He₂³⁺ at a bond length of 10, lowest πg state: finding a lower bound with a short, complete proof

An electron moves around two fixed nuclei on the z axis: A, of charge 2, at z = −5, and B, of charge 2, at z = 5. Its distances are a from A and b from B. E is the lowest level with angular momentum 1 about the z axis that is odd in z. In atomic units, without the constant Coulomb energy between A and B,
  H = −∇²/2 + V, with V = −2/a − 2/b.
A large variational calculation gives a computed E, which guides the searches but is not used in the proofs. The task is to prove a lower bound without a basis set, and to find an upper bound.

Use the prolate spheroidal coordinates λ = (a + b)/10 and μ = (a − b)/10, and let p = λ² − μ², so that λ ≥ 1, −1 ≤ μ ≤ 1 and V = −4λ/(5p). The lowest state is unique and has no nodes beyond those that its symmetry forces, so it is χ times a function of λ and μ that is even in μ, where χ = (x + iy)z. As ∇²χ = 0, ∇²(χf) = χΔf, where Δf = ∇²f + 2∇χ·∇f/χ. Then
  |∇λ|² = (λ² − 1)/(25p), |∇μ|² = (1 − μ²)/(25p), ∇λ·∇μ = 0, Δλ = 6λ/(25p) − 2/(25λp), Δμ = 2/(25μp) − 6μ/(25p).

The local energy of φ = χ exp(−S) is
  W = Hφ/φ = V + ΔS/2 − |∇S|²/2.
For any state ψ of this form, integration by parts gives ⟨ψ|H − W|ψ⟩ = ∫|∇ψ − ψ∇φ/φ|²/2 ≥ 0, so E ≥ inf W (Barta's inequality). Here S must be finite inside the region. It may have cusps, but no kink across a surface, which would add a delta function to W. To be checked by hand, the proof must be short, so allow at most 15 terms in the numerator of W minus a constant, as one fraction in λ and μ. Limits are for ε → 0⁺. Proved bounds are rounded outwards, the window comes from the printed bounds, and its percentage is rounded up.

A beam search adds simple terms to S one at a time, within that limit, with constants sized from the variational calculation. At each step it keeps up to three forms of S, judged by their gap to the computed E and the length of the numerator, and in all it tries about 25. The steps below retrace the winning form, and show in hindsight that all but the last fall short of the final bound. Each new term is compared with others that are picked afterwards, from those that do clearly worse, or from the best few of those that are too long for the search.

Start with S = αλ, for which
  W = −α/(25λp) − α²(λ² − 1)/(50p) + (3α − 20)λ/(25p).
A search over simple configurations finds a few that bound inf W from above.
  At λ = 1 + ε, μ = 1 (at B), εW tends to C₁ = α/25 − 2/5, which must not be negative.
  At λ = 1.2, μ = 1 (on the axis, 1.0 from B), W is W₁ = −α²/50 + 83α/330 − 24/11.
So inf W ≤ W₁ + 3C₁ = −α²/50 + 613α/1650 − 186/55, which is concave. Whatever the coefficients, that is at most −1.65.

Some candidates for a term βf, with all the coefficients optimized (computed):
  f | terms in the numerator | best β | inf W
  μ²/(3 + λ) | 17 | −8.5 | −0.74
  λ/(1 + λ) | 11 | 3.7 | −1.66
  μ²/(1 + μ²) | 21 | −6.1 | −0.97
  μ² | 6 | −2.2 | −0.75
Another candidate within the limit, μ²/(1 + λ), does better at this step. But the winning form has f = μ², for which Δf = 2(3 − 7μ²)/(25p), so that S = αλ + βμ² and
  W = −α/(25λp) + β(1 − μ²)/(25p) + 2β/(25p) − α²(λ² − 1)/(50p) + (3α − 20)λ/(25p) − 6βμ²/(25p) − 2β²μ²(1 − μ²)/(25p).
A search over simple configurations finds a few that bound inf W from above.
  At λ = 1, μ = 0.75 (between A and B, 1.3 from B), W is W₁ = −9β²/200 + 32α/175 − 3β/35 − 64/35.
  At λ = 1.6, μ = 1 (on the axis, 3.0 from B), W is W₂ = −α²/50 + 167α/1560 − 4β/39 − 32/39.
So inf W ≤ 7W₁/16 + 9W₂/16 = −9α²/800 − 63β²/3200 + 5833α/41600 − 99β/1040 − 82/65, which is concave. Whatever the coefficients, that is at most −0.709.

Some candidates for a term γf, with all the coefficients optimized (computed):
  f | terms in the numerator | best γ | inf W
  μ⁴ | 8 | 0.36 | −0.734
  ln(2 + μ) + ln(2 − μ) | 14 | −7.4 | −0.735
  μ²/(0.5 + λ) | 19 | −1.1 | −0.728
  μ⁴/λ² | 15 | −0.30 | −0.736
Another candidate within the limit, λ/(1 + λ), does better at this step. But the winning form has f = μ⁴, for which Δf = 4(5μ² − 9μ⁴)/(25p), so that S = αλ + βμ² + γμ⁴ and
  W = −α/(25λp) + β(1 − μ²)/(25p) + 2β/(25p) − α²(λ² − 1)/(50p) + (3α − 20)λ/(25p) + 6γμ²(1 − μ²)/(25p) + 2(2γ − 3β)μ²/(25p) − 12γμ⁴/(25p) − (1 − μ²)(2βμ + 4γμ³)²/(50p).
A search over simple configurations finds a few that bound inf W from above.
  At λ = 1/ε + 1, μ = 0.5 (far away, on the side of B), W tends to W₁ = −α²/50.
  At λ = 1, μ = 0.75 (between A and B, 1.3 from B), W is W₂ = −9β²/200 − 81βγ/800 − 729γ²/12800 + 32α/175 − 3β/35 − 9γ/1400 − 64/35.
  At λ = 1.1, μ = 1 (on the axis, 0.50 from B), W is W₃ = −α²/50 + 526α/1155 − 16β/21 − 32γ/21 − 88/21.
So inf W ≤ 178W₁/405 + 40W₂/81 + W₃/15 = −41α²/4050 − β²/45 − βγ/20 − 9γ²/320 + 18814α/155925 − 88β/945 − 11γ/105 − 3352/2835, which is concave. Whatever the coefficients, that is at most −0.725.

Some candidates for a term δf, with all the coefficients optimized (computed):
  f | terms in the numerator | best δ | inf W
  μ²/(0.5 + λ) | 29 | −0.56 | −0.722
  ln(1 + λ) | 13 | 1.9 | −0.703
  λ/(0.5 + λ) | 28 | 1.8 | −0.702
The winning form has f = ln(1 + λ), for which Δf = (−2/(λ(1 + λ)) + 6λ/(1 + λ) − (λ² − 1)/(1 + λ)²)/(25p), so that S = αλ + βμ² + γμ⁴ + δ ln(1 + λ).
The optimum has α ≈ 5.19, β ≈ −2.62, γ ≈ 0.349 and δ ≈ 1.93, and gives inf W ≈ −0.7026. To leave room to round the coefficients, aim for E ≥ −0.703. No short proof of that is found, so settle for E ≥ −0.705.

Round the coefficients to fractions one at a time, optimizing the rest again. Repeat with larger denominators, and keep the shortest proof found. With S = 31λ/6 − 13μ²/5 + μ⁴/3 + 2 ln(1 + λ),
  p(V + 0.705) = 141λ²/200 − 4λ/5 − 141μ²/200
  pΔS/2 = −31/(150λ) + 31λ/50 − 2/(25λ(1 + λ)) + 6λ/(25(1 + λ)) − (λ² − 1)/(25(1 + λ)²) − 39/125 + 323μ²/375 − 6μ⁴/25
  p|∇S|²/2 = (31/6 + 2/(1 + λ))²(λ² − 1)/50 + (1 − μ²)(4μ³/3 − 26μ/5)²/50
The variables separate, as p(W + 0.705) = F + G with
  F = −31/(150λ) − 9λ/50 + 141λ²/200 − 2/(25λ(1 + λ)) + 6λ/(25(1 + λ)) − (λ² − 1)/(25(1 + λ)²) − (31/6 + 2/(1 + λ))²(λ² − 1)/50
  G = −39/125 + 469μ²/3000 − 6μ⁴/25 − (1 − μ²)(4μ³/3 − 26μ/5)²/50
Numerically, F is lowest near λ = 1.00, at 0.39833, and G near μ = 0.77, at −0.39754. As p > 0, it is enough to prove F ≥ 0.398 and G ≥ −0.398.
Clearing the denominators of F,
  N = 9000λ(1 + λ)(F − 0.398) = −2580 + 4163λ + 683λ² − 3800λ³ + 1540λ⁴
Put λ = 1 + v, with v ≥ 0. Then
  N = 6 + 289v − 1477v² + 2360v³ + 1540v⁴
Rounding each coefficient down gives N ≥ 2Q, where
  Q = 3 + 140v − 750v² + 1150v³ + 750v⁴
    Its terms come closest to cancelling near v = 0.31, so try simple squares, including some that are small there, and choose among them by linear programming:
    = 125v(1 − 3v)² + 3 + 15v + 25v³ + 750v⁴
Clearing the denominators of G,
  M = 45000(0.398 + G) = 3870 − 17301μ² + 26016μ⁴ − 14080μ⁶ + 1600μ⁸
Using the symmetry, take 0 ≤ μ ≤ 1. Then
  M = 3870 − 17301μ² + 26016μ⁴ − 14080μ⁶ + 1600μ⁸
    Its terms come closest to cancelling near μ² = 0.59, so try simple squares, including some that are small there, and choose among them by linear programming:
    = 340(1 − μ²)(3 − 5μ²)² + 390(1 − 2μ²)²(1 − μ²) + 33μ⁶(3 − 5μ²)²/2 + 419(1 − μ²)⁵ + 1 + 4μ² + 6μ⁴ + 43μ⁶/2 + 13μ¹⁰/2
In the final forms, every term is a product of squares and of factors that are nonnegative in the allowed ranges, so W ≥ −0.705 everywhere, and E ≥ −0.705.

For an upper bound, try ψ = χP exp(−S), with S = αλ and P a polynomial. With the parameters optimized (computed), a constant polynomial gives −0.61231.
For one more term in it, seven candidates are tried. The best, and a few of those that do clearly worse, would give:
  λ²: −0.61232
  μ⁴: −0.69669
  λμ²: −0.68727
Keep μ⁴.
The other six are tried for the next term, and are listed in the same way:
  μ²: −0.69716
  λμ²: −0.69715
  λ³: −0.69669
Keep μ².

Take S = 6λ and P = 1 + 7μ⁴ + μ². By the variational principle E ≤ ⟨WP² + |∇P|²/2⟩/⟨P²⟩, where ⟨X⟩ is the mean of X with weight |χ|² exp(−2S). Here
  W = V + ΔS/2 − |∇S|²/2 = −2(3/λ − 9 + λ + 9λ²)/(25p)
  P² = 1 + 2μ² + 15μ⁴ + 14μ⁶ + 49μ⁸
  |∇P|²/2 = 2(μ² + 27μ⁴ + 168μ⁶ − 196μ⁸)/(25p)
The volume element times |χ|² is proportional to λ²μ²(1 − μ²)(λ² − 1)(λ² − μ²), with μ from 0 to 1 and λ from 1 to ∞. Every integrand is then a polynomial times exp(−kλ), and the integrals Aₙ of λⁿ exp(−kλ) obey Aₙ = A₀ + nAₙ₋₁/k.
With the exact means, ⟨P²⟩ ≈ 9.80208 and ⟨WP² + |∇P|²/2⟩ ≈ −6.83330, which proves E ≤ −0.69712.

Together, −0.705 ≤ E ≤ −0.69712, a window of 0.00788. The continuum for this symmetry starts at 0, so the state is bound, and the window is at most 1.2% of its binding energy.